Ground-state bootstrap of an anharmonic well in a magnetic field

A spinless particle of unit mass and charge moves in ℝ², with ħ = 1, in a uniform field B = 1 across the plane. H = ½(p − A)² + V, with A = ½B(−y, x) and
  V = −2x² + 0.25x⁴ + 0.25y⁴ + 0.5y³.
Bound the ground energy E₀ on both sides.

Bounds, including those on V and trial energies, are rounded outwards (lower ones down, upper ones up). Widths, growth factors and percentages come from the printed numbers, and keep two significant digits.

Expanded,
  H = 0.5p_x² + 0.5p_y² − 0.5xp_y + 0.5yp_x + 0.25x⁴ + 0.25y⁴ + 0.5y³ − 1.875x² + 0.125y².
Means are averaged over the symmetry x → −x with complex conjugation. The equations of motion are
  i[H, x] = p_x + 0.5y
  i[H, y] = p_y − 0.5x
  i[H, p_x] = 0.5p_y − x³ + 3.75x
  i[H, p_y] = −0.5p_x − y³ − 1.5y² − 0.25y
and stationarity gives
  O = x: ⟨p_x⟩ + 0.5⟨y⟩ = 0
  O = p_y: −0.5⟨p_x⟩ − ⟨y³⟩ − 1.5⟨y²⟩ − 0.25⟨y⟩ = 0
  O = xy: ⟨xp_y⟩ + ⟨yp_x⟩ − 0.5⟨x²⟩ + 0.5⟨y²⟩ = 0
  O = xp_x: ⟨p_x²⟩ + 0.5⟨xp_y⟩ + 0.5⟨yp_x⟩ − ⟨x⁴⟩ + 3.75⟨x²⟩ = 0
  O = yp_y: ⟨p_y²⟩ − 0.5⟨xp_y⟩ − 0.5⟨yp_x⟩ − ⟨y⁴⟩ − 1.5⟨y³⟩ − 0.25⟨y²⟩ = 0
No operator lowers the ground energy, so ⟨O†[H, O]⟩ ≥ 0:
  O = x − iy: −⟨xp_y⟩ + ⟨yp_x⟩ + 0.5⟨x²⟩ + 0.5⟨y²⟩ + 1 ≥ 0
  O = p_x + ip_y: −0.5⟨p_x²⟩ − 0.5⟨p_y²⟩ + ⟨x³p_y⟩ − ⟨y³p_x⟩ − 1.5⟨y²p_x⟩ − 3.75⟨xp_y⟩ − 0.25⟨yp_x⟩ + 1.5⟨x²⟩ + 1.5⟨y²⟩ + 1.5⟨y⟩ − 1.75 ≥ 0
  O = p_x − ip_y: 0.5⟨p_x²⟩ + 0.5⟨p_y²⟩ − ⟨x³p_y⟩ + ⟨y³p_x⟩ + 1.5⟨y²p_x⟩ + 3.75⟨xp_y⟩ + 0.25⟨yp_x⟩ + 1.5⟨x²⟩ + 1.5⟨y²⟩ + 1.5⟨y⟩ − 1.75 ≥ 0
  O = p_x − ix: −⟨p_x²⟩ + 0.5⟨xp_y⟩ − 0.5⟨yp_x⟩ − ⟨x⁴⟩ + 5.25⟨x²⟩ − 1.375 ≥ 0
  O = p_y − iy: −⟨p_y²⟩ + 0.5⟨xp_y⟩ − 0.5⟨yp_x⟩ − ⟨y⁴⟩ − 1.5⟨y³⟩ + 1.25⟨y²⟩ + 1.5⟨y⟩ + 0.625 ≥ 0

The lowest Landau level and V ≥ −4.422, which a sum of squares proves, give E₀ ≥ −3.922. With mixed moments, H equals −3.8 + v†Gv, where the positive pivots of G's Gaussian elimination show that it is a sum of squares:
  v = (ip_y, p_x, y², x², y, ix, 1), G = [0.5, 0.4525, −0.1199, 0, 0.1277, −0.25, 0.0806; 0.4525, 0.5, 0, 0, 0.25, −0.2375, 0; −0.1199, 0, 0.25, 0, 0.25, 0.0464, −0.1358; 0, 0, 0, 0.25, 0, 0, −1.001; 0.1277, 0.25, 0.25, 0, 0.3966, −0.08065, −0.1199; −0.25, −0.2375, 0.0464, 0, −0.08065, 0.127, −0.0313; 0.0806, 0, −0.1358, −1.001, −0.1199, −0.0313, 4.1652], pivots ≈ 0.50, 0.090, 0.091, 0.25, 0.0078, 6.0×10⁻⁴, 0.072
So E₀ ≥ −3.8.

By themselves, squares O†O with O above weight 2 add nothing, since their leading terms can't cancel. They count in the rows that impose both ⟨O†O⟩ ≥ 0 and ⟨O†[H, O]⟩ ≥ 0. The weights are 1 for x and y and 2 for each momentum. The table has the least and greatest ⟨H⟩ that the constraints allow, for all O up to a weight, from exactly checked semidefinite duals. The width between them is relative to E₀ − min V ≈ 1.97.

constraints | free moments | lower | upper | width | seconds
squares only | 16 | −3.72 | none | — | 0.01
both, weight 2 | 13 | −3.72 | −0.70 | 1.5 | 0.04
both, weight 3 | 27 | −2.59 | −0.89 | 0.86 | 0.08
both, weight 4 | 43 | −2.4592 | −1.93 | 0.27 | 0.4
both, weight 5 | 70 | −2.45078 | −2.4436 | 0.0036 | 2
both, weight 6 | 99 | −2.450183 | −2.44949 | 3.5×10⁻⁴ | 12
both, weight 7 | 143 | −2.4501112 | −2.44951 | 3.1×10⁻⁴ | 45

A trial state with 46 oscillator states a mode gives E₀ ≤ −2.4501074. With constraints left out at weight 5, each bound's distance from the opposite end of the best interval, [−2.4501112, −2.4501074], grows by the factor in brackets:

restriction | lower | upper
momenta appear in no product | −2.72 (×400) | −0.80 (×250)
no product of two momenta | −2.465 (×22) | −2.23 (×34)
no O above weight 2 mixes variables | −2.467 (×25) | −2.18 (×41)
⟨O†[H, O]⟩ ≥ 0 only to weight 4, stationarity kept | −2.4592 (×14) | −1.93 (×80)
⟨O†O⟩ only to weight 4 | −2.4526 (×3.7) | −2.378 (×11)

With ⟨H⟩ at most the trial state's energy, the constraints bound other means, beside uncertified values.

mean of | certified at weight 5 | an optimum with squares only
L = xp_y − yp_x | [2.151, 2.166] | 1.68
x² + y² | [4.8856, 4.8933] | 5.24
y | [−0.8633, −0.8579] | −0.74
x² − y² | [2.336, 2.350] | 2.77
(x² + y²)² | [28.179, 28.241] | 28.75

The trial states (x + iy)ᵐ exp(−(x² + y²)/4v) have energies
  m = 0: 0.25/v − 1.75v + 1.5v² ≤ −0.135 at v = 0.74
  m = 1: 0.5/v − 0.5 − 3.5v + 4.5v² ≤ −0.155 at v = 0.56
  m = 2: 0.75/v − 1 − 5.25v + 9v² ≤ 0.117 at v = 0.48
At B = 0, weight 5 and a trial state put the ground energy in [−2.5278, −2.5263], so the diamagnetic shift is in [0.07618, 0.07770]. Keeping the zero-field state adds B²⟨x² + y²⟩/8 ≈ 0.605, which is 680% above the shift's upper bound. In other fields, at weight 5:

B | E₀ | ⟨xp_y − yp_x⟩
0.5 | [−2.508, −2.495] | [1.046, 1.074]
1.5 | [−2.3648, −2.3587] | [3.278, 3.294]
2 | [−2.2516, −2.2462] | [4.445, 4.459]